Weighted clusters for the spin-1/2 Heisenberg model on a six-coordinated tetragonal net, J = (1, −0.6, 0.4)

Spins 1/2 sit on an infinite six-coordinated tetragonal net. Its 3D cell has four sites (A1 to A4), and A4(1,0,0) is A4 shifted by (1,0,0) cells. Each cell's twelve bonds form three symmetry classes:
class 1, J₁ = 1: A1–A4(1,0,0), A1–A4(1,0,1), A2–A3(0,1,0), A2–A3(0,1,1) (making chains)
class 2, J₂ = −0.6: A1–A2, A1–A3(0,0,1), A2–A4, A3–A4 (making chains)
class 3, J₃ = 0.4: A1–A2(0,0,1), A1–A3, A2–A4(0,0,1), A3–A4(0,0,−1) (making chains)
H = Σ J Sᵢ·Sⱼ counts each bond once, with ħ = 1. Bound the ground-state energy per site, e.

Bounds are rounded outwards (lower ones down, upper ones up). Unless stated otherwise, gaps and percentages come from the printed numbers.

Let c₁, c₂, c₃ be the means of ⟨S·S⟩ over each class. Then e = c₁ − 0.6 c₂ + 0.4 c₃. Adding angular momenta shows −c₂ ≥ −1/4 on a bond, 2c₁ ≥ −1 on a two-arm star (A1, A4(1,0,0), A4(1,0,1)) and 2c₁ + c₃ ≥ −5/4 on a three-arm star (A1, A3, A4(1,0,0), A4(1,0,1)). Multiplying by 0.6, 0.1 and 0.4 and summing gives e ≥ −0.7500.

Any state bounds e from above. These repeat a unit along the given cell vectors, perhaps with commuting or disjoint gates on top, so that interval arithmetic can evaluate them on the infinite lattice.
optimized unit | repeated by | e ≤
eight unentangled spins | (1,1,0) (1,−1,0) (0,0,1) | −0.3 + 10⁻⁶
eight spins with 24 commuting gates exp(−iθSᶻSᶻ), one a bond, in local axes | (1,1,0) (1,−1,0) (0,0,1) | −0.4325
two 12-site clusters | (1,1,0) (1,−1,−1) (0,0,3) | −0.4314
two 12-site clusters joined by six 4-site gates | (1,1,0) (1,−1,−1) (0,0,3) | −0.4536

For Anderson's cluster bound, spread one cell's total couplings, 4 for c₁, −2.4 for c₂ and 1.6 for c₃, over the matching terms in a cluster, to make an operator W. Averaged over its symmetry copies, ⟨W⟩ = 4e in the ground state, so e ≥ λ/4 for its lowest eigenvalue λ. The weights can be tuned, and other terms added with weights that cancel over equivalent places, since neither changes that average. These are six of 47 clusters tried with tuned weights, each the best trade-off of bound and simplicity in its size range, except V, picked as a weaker contrast:
I, a class-1 bond with four of its ten neighbours: A1, A4(1,0,0), A1(0,0,−1), A4(1,0,1), A3, A3(1,0,1)
II, a class-1 bond with six of its ten neighbours: A1, A4(1,0,0), A1(0,0,−1), A4(1,0,1), A2, A2(1,0,0), A3, A3(1,0,1)
III, A1 with its six neighbours and four further sites: A1, A2, A3(0,0,1), A3, A2(0,0,1), A4(1,0,0), A4(1,0,1), A1(0,0,1), A1(0,0,−1), A2(1,0,0), A3(1,0,1)
IV, A1 with its six neighbours and six further sites: A1, A2, A3(0,0,1), A3, A2(0,0,1), A4(1,0,0), A4(1,0,1), A1(0,0,1), A1(0,0,−1), A2(0,−1,0), A3(0,1,1), A2(1,0,0), A3(1,0,1)
V, a square with nine of its 14 neighbours: A1, A2, A1(0,0,−1), A3, A4, A2(0,0,−1), A3(0,0,1), A4(0,0,1), A4(0,0,−1), A2(0,0,1), A3(0,0,−1), A2(0,−1,0), A3(0,1,0)
VI, A1 with its six neighbours and seven further sites: A1, A4(1,0,0), A4(1,0,1), A2(1,0,0), A3(1,0,1), A1(1,0,0), A2, A3(0,0,1), A3, A2(0,0,1), A1(0,0,1), A1(0,0,−1), A2(0,−1,0), A3(0,1,1)

The table has certified lower bounds on e, with the number of free weights in brackets. The gap is from a row's best bound to the best trial state's energy, relative to that energy's magnitude, 0.4536.
cluster | sites | bonds by class | equal weights | tuned weights | added pair terms | added four-site terms | gap | seconds
I | 6 | 3+2+2 | −0.6290 | −0.5686 (1) | none free | none free | 25% | 0.1
II | 8 | 3+4+4 | −0.6277 | −0.5621 (3) | −0.5621 (4) | −0.5620 (10) | 24% | 0.3
III | 11 | 4+6+6 | −0.5675 | −0.5366 (5) | −0.5188 (14) | −0.5055 (110) | 11% | 6
IV | 13 | 8+6+6 | −0.5903 | −0.5260 (7) | −0.5155 (19) | not run | 14% | 2
V | 13 | 4+10+8 | −0.6756 | −0.5825 (8) | −0.5614 (24) | not run | 24% | 4
VI | 14 | 8+8+6 | −0.5889 | −0.5222 (8) | −0.5135 (23) | not run | 13% | 4
On III, tuned weights close 27% of the gap from −0.5675, added pair terms 16% and added four-site terms 12%. The 11 sites of III beat the 13 of V by 0.0559.

Number the sites of VI from 1 to 14. Each row's terms share its weight evenly.
for | terms | equal weight | mean in a ground state of that W | tuned weight
c₁ | 1–2, 1–3 | 1 | −0.276 | 2.61
c₁ | 2–12, 3–11 | 1 | −0.435 | 1.09
c₁ | 7–14, 8–13 | 1 | −0.461 | 0.16
c₁ | 9–13, 10–14 | 1 | −0.494 | 0.14
c₂ | 1–7, 1–8 | −0.6 | −0.010 | −0.85
c₂ | 2–4, 3–5 | −0.6 | 0.035 | −0.76
c₂ | 4–6, 5–6 | −0.6 | 0.177 | −0.25
c₂ | 9–12, 10–11 | −0.6 | 0.092 | −0.54
c₃ | 1–9, 1–10 | 8/15 | −0.192 | 0.74
c₃ | 2–5, 3–4 | 8/15 | −0.375 | 0.59
c₃ | 7–12, 8–11 | 8/15 | −0.395 | 0.27
Equal weights let c₁ be −0.494 on 9–13 but −0.276 on the equivalent 1–2. Tuning gives these two terms the weights 0.070 and 1.3, and both means become −0.411 in a mixture of the tuned W's lowest states. For total Sᶻ = 0, 1, 2, 3, 4, W's lowest levels are −2.0890, −2.0890, −2.0804, −2.0485, −1.9351, and no other sector goes below the least of them. With these rounded weights, interval Cholesky factorization proves W ≥ −2.0891, so e ≥ −0.5223. The table's −0.5222 comes from a separate certificate, with the weights tuned to seven decimals.

That optimum still tells apart operators that the lattice makes equivalent. Added terms equalize the sets (a), (b) and (c) in turn, each the best of up to four tried, using eight of the 15 further free weights.
set | added terms | mean just before its turn | weight
(a) | S·S on 2–6, 3–6 | −0.004 | 0.09
(a) | S·S on 4–5 | −0.255 | −0.057
(a) | S·S on 7–8 | −0.048 | 0.07
(a) | S·S on 7–9, 8–10 | −0.335 | −0.103
(b) | S·S on 1–4, 1–5 | −0.005 | 0.122
(b) | S·S on 1–13, 1–14 | 0.002 | 0.048
(b) | S·S on 2–7, 3–8 | −0.028 | −0.22
(b) | S·S on 2–9, 3–10 | −0.009 | 0.05
(c) | S·S on 2–8, 3–7 | −0.163 | 0.058
(c) | S·S on 4–12, 5–11 | −0.200 | −0.06
(c) | S·S on 11–14, 12–13 | −0.165 | 0.002
The eleven earlier weights are now 2.733, 1.041, 0.118, 0.108, −1.094, −0.647, −0.075, −0.584, 0.886, 0.494, 0.22. With this rounding, W ≥ −2.0550, so e ≥ −0.5138, a gain of 0.0085. With unrounded weights, the three steps bring 88%, 9% and 3% of the gain. The table's −0.5135 comes from a separate certificate, with all 23 free weights tuned to seven decimals.

The best lower bound is the table's entry for III with added four-site terms, whose certificate isn't printed. So −0.5055 ≤ e ≤ −0.4536, which is 0.1536 to 0.2055 below the unentangled state's −0.3. Diagonalizing 16 sites with periods (1,1,0) (1,−1,0) (0,0,2) gives an uncertified −0.5142, which the lower bound rules out for the infinite lattice.
uncertified mean | optimum of cluster III | best trial state | difference × coefficient in e
c₁ | −0.3961 | −0.4310 | −0.0349
c₂ | 0.0865 | 0.0995 | −0.0078
c₃ | −0.1437 | 0.0926 | 0.0945
The last column adds up to 0.0518, which differs from cluster III's gap of 0.0519 owing to rounding.

Retuning cluster IV, without added terms, at other values of J₂ gives these bounds, beside its uncertified means:
J₂ | e ≥ | c₁ | c₂ | c₃
−1.2 | −0.6316 | −0.36 | 0.21 | −0.06
−1 | −0.5915 | −0.37 | 0.19 | −0.07
−0.8 | −0.5555 | −0.39 | 0.17 | −0.09
−0.4 | −0.5060 | −0.42 | 0.07 | −0.15
−0.2 | −0.5054 | −0.43 | −0.09 | −0.23
0.2 | −0.5756 | −0.42 | −0.23 | −0.27
Used as a trial state at another J₂, the original ground state has energy e + (c₂)(J₂ + 0.6), which can't be below that row's bound. Since e ≤ −0.4536, J₂ = −0.2 gives c₂ ≥ (−0.5054 + 0.4536)/0.4 ≥ −0.130.